Quantum free energy of a sextic double well at T = 1/3

With ħ and Boltzmann's constant 1, H = p²/2 + V on the whole line, and V = x⁶ − (1/2)x². Bound F = −T ln Z, where Z = tr e^(−H/T).

Bounds are rounded outwards (lower ones down, upper ones up), and the gaps between them come from the printed numbers, unless stated otherwise.

Take a Gaussian state centred at 0 with variances 1/4 in x and 51/50 in p. By Wick, ⟨x⁶⟩ = 15/64 and ⟨x²⟩ = 1/4, so ⟨H⟩ = 51/100 + 15/64 − 1/8 = 991/1600. The variances' product is (n + ½)² = 51/200, and that Bose occupation n gives the entropy S = (n + 1)ln(n + 1) − n ln n ≈ 0.0314. Any state has ⟨H⟩ − TS ≥ F (Gibbs–Bogoliubov), so F ≤ 0.6090.

Oscillator states |n⟩ of frequency 15/7 have ⟨H⟩ ≈ 0.25407n³ + 0.38111n² + 1.3462n + 0.60960, whose lowest values are 0.610, 2.591, 6.859, 14.938, 28.353. By Peierls's inequality their Boltzmann factors sum to at most Z, so all those with n ≤ 39 together give F ≤ 0.6088.

From below, V = (47/98)x² − 128/343 + P with P = (x² + 8/7)(x² − 4/7)² ≥ 0. Dropping P lowers every level, and leaves a harmonic well with floor −128/343 and ω² = 47/49. The floor plus T ln(2 sinh(ω/2T)), about −0.37318 + 0.47155, gives F ≥ 0.0983.

Golden–Thompson, tr e^(A+B) ≤ tr e^A e^B, puts F above its classical value: Z ≤ √(T/2π) ∫e^(−V/T). The first factor is 0.23033, and interval arithmetic puts the integral at most 2.290, so F ≥ 0.2132. Keeping ω²x²/2 with the kinetic energy, for ω = 4/3, Mehler's kernel gives Z ≤ √(ω/(2π sinh(ω/T))) ∫exp((κx² − V)/T) with κ = ω²/2 − Tω tanh(ω/2T) ≈ 0.4604. The first factor is 0.08818, and with κ unrounded the integral is at most 3.768, so F ≥ 0.3672.

Jensen's inequality for paths about their centroid (Feynman–Hibbs) smears V with variance 1/(12T) = 1/4 into x⁶ + (15/4)x⁴ + (37/16)x² + 7/64. The same formula then bounds Z from below, with an integral of at least 0.4335, so F ≤ 0.7681. Binding paths to their centroid with frequency ω = 13/6 (Feynman–Kleinert) cuts the variance to v = (T/ω²)(u coth u − 1) ≈ 0.160458, where u = ω/2T, and adds T ln(sinh u/u) − ω²v/2 ≈ 0.08227. The potential is then about x⁶ + 2.407x⁴ + 0.6586x² + 0.06401. Unrounded, it gives an integral of at least 0.72158, so F ≤ 0.5982.

Another split, picked for its gap in a larger basis, is V = (191/50)x² − 432/125 + P with P = (x² + 12/5)(x² − 6/5)². Now keep P, and let Π project on the harmonic well's lowest states. The levels of ΠHΠ bound F from above. Replacing P by the smaller PΠ(ΠPΠ)⁻¹ΠP (Bazley–Fox) bounds it from below, and changes only finitely many harmonic levels, so the rest sum exactly. Gaps are relative to the estimated mean energy above V's minimum, Δ ≈ 0.691.
states | F ≥ | F ≤ | gap/Δ | time
2 | 0.497 | 0.688 | 28% | <0.01 s
4 | 0.517 | 0.574 | 8.2% | <0.01 s
6 | 0.5420 | 0.5486 | 0.96% | <0.01 s
8 | 0.5426 | 0.5469 | 0.62% | <0.01 s
12 | 0.54344 | 0.54367 | 0.033% | <0.01 s
16 | 0.543479 | 0.543519 | 0.0058% | <0.01 s
24 | 0.5434979 | 0.5434987 | 0.00012% | <0.01 s
With 12 states the first levels lie in [0.5453, 0.5456], [2.2697, 2.2708], [5.010, 5.020], [8.42, 8.44], [12.33, 12.54]. With the first split, 12 states would leave an unrounded gap of 4.6% of Δ.

These are the bounds on F over a range of temperatures, with each simple method's parameters chosen anew.
T | harmonic: F ≥ | classical: F ≥ | Mehler: F ≥ | 24 states | Gaussian: F ≤ | Peierls: F ≤ | Hibbs: F ≤ | Kleinert: F ≤
4/3 | −0.578 | −0.042 | 0.063 | [0.183, 0.184] | 0.344 | 0.307 | 0.210 | 0.201
2/3 | −0.042 | 0.225 | 0.354 | [0.496, 0.497] | 0.581 | 0.578 | 0.565 | 0.534
1/3 | 0.098 | 0.213 | 0.367 | [0.543, 0.544] | 0.609 | 0.609 | 0.769 | 0.599
1/6 | 0.117 | 0.133 | 0.311 | [0.545, 0.546] | 0.610 | 0.609 | 2.181 | 0.607
1/12 | 0.118 | 0.054 | 0.253 | [0.545, 0.546] | 0.610 | 0.609 | 14.895 | 0.609